Lower bounds from smaller clusters, for charges (−1, −1, +2, +1) of masses (2, 2, 1, 1)

Four point charges move in continuous three-dimensional space, with H = Σ pᵢ²/2mᵢ + Σᵢ<ⱼ qᵢqⱼ/rᵢⱼ and ħ = 1. Particles 1 to 4 have charges −1, −1, +2, +1 and masses 2, 2, 1, 1. E is the bottom of the spectrum, at zero total momentum, with identical particles symmetric in space. Labels such as 13 name groups of particles. Bound E by splitting H.

Bounds are rounded outwards (lower ones down, upper ones up). Gaps, and percentages of them, come from the printed numbers.

If H is split into pieces, E is at least the sum of their ground energies. An attraction −g/r with kinetic energy νk²/2, where the momentum k is conjugate to the separation, has the ground energy −g²/(2ν). An isolated pair has ν = 1/mᵢ + 1/mⱼ:
attracting pairs | g | ν | energy alone
13, 23 | 2 | 1.5 | −4/3
14, 24 | 1 | 1.5 | −1/3

Drop the repulsions (12, 34) and divide each particle's kinetic energy equally among its attractions. Rounded down, the pairs get ν₁₃ = ν₁₄ = ν₂₃ = ν₂₄ = 0.75, so E ≥ −½[2 × 4/0.75 + 2 × 1/0.75] ≥ −6.6667. Better, particle 1 gives all to 13; 2 gives all to 23; 3 gives 0.5 to 13 and 0.5 to 23; 4 gives 0.5 to 14 and 0.5 to 24. Then ν₁₃ = ν₂₃ = 1; ν₁₄ = ν₂₄ = 0.5, and E ≥ −½[2 × 4/1 + 2 × 1/0.5] = −6.0000.

At zero total momentum p₁ can be eliminated, and any combination Σcₙpₙ with cⱼ − cᵢ = 1 (and c₁ = 0) is conjugate to the separation of i and j. A semidefinite program picks
k₁₃ = 0.58p₂ + p₃ + 0.39p₄, ν₁₃ = 1.233
k₁₄ = 0.31p₂ + 0.21p₃ + p₄, ν₁₄ = 0.85
k₂₃ = −0.58p₂ + 0.42p₃ − 0.19p₄, ν₂₃ = 1.233
k₂₄ = −0.31p₂ − 0.1p₃ + 0.69p₄, ν₂₄ = 0.85
To three decimals, Σνk² is 0.993p₂² + 1.496p₃² + 1.487p₄² + 0.993p₂·p₃ + 0.993p₂·p₄ + 1.005p₃·p₄, and twice the kinetic energy is p₂² + 1.5p₃² + 1.5p₄² + p₂·p₃ + p₂·p₄ + p₃·p₄. Unrounded, the latter minus the former is positive semidefinite. So E ≥ −½[2 × 4/1.233 + 2 × 1/0.85] ≥ −4.4206.

A triple can also keep part of a repulsion. Each takes a positive part of the kinetic form, which fixes its three ν (rounded here, with their shares of the isolated values; the rest of each is spent in triples that lack that pair). Its energy is at least inf (hφ)/φ for its Hamiltonian h and any φ > 0 (Barta). Here log φ is a polynomial of 255 terms in compactified distances, and Bernstein expansions verify the infimum. With optimized shares:
134 (and likewise 234): potential −0.74/r₁₃ − 1/r₁₄ + 1/r₃₄, with ν₁₃ = 0.5690 (38%), ν₁₄ = 1.0340 (69%), ν₃₄ = 0.3646 (18%). Its pair 14 alone would have −0.4836, and the triple is above −0.48900.
123: potential −1.26/r₁₃ − 1.26/r₂₃ + 1/r₁₂, with ν₁₃ = 0.9076 (61%), ν₂₃ = 0.9076 (61%), ν₁₂ = 0.2591 (26%). Its pair 13 alone would have −0.8746, and the triple is above −1.10903.
No attraction goes to 124. So E ≥ −2 × 0.48900 − 1.10903 ≥ −2.0871.

From above, the separately calculated fragments 123 + 4 give E ≤ −2.0150, which 200 correlated Gaussians don't improve. Relative to that energy:
pieces | E ≥ | gap | seconds
pairs, equal shares | −6.6667 | 231% | –
pairs, tuned shares | −6.0000 | 198% | –
pairs, mixed momenta | −4.4206 | 119% | 0.02
triples | −2.0871 | 3.6% | 30
Thus −2.0871 ≤ E ≤ −2.0150, from the row for triples. Triples close 97% of the gap that pairs leave.

The rest is uncertified. The triples' own trial energies add up to −2.0731, so up to about 19% of their gap comes from bounding them, and the rest from the splitting. With the repulsions dropped, the best triples would give about −4.27. The last column is the loss, relative to |E|, of the best splitting without that triple and its copies.
triple | loss without it
134 (×2) | 54%
123 | 49%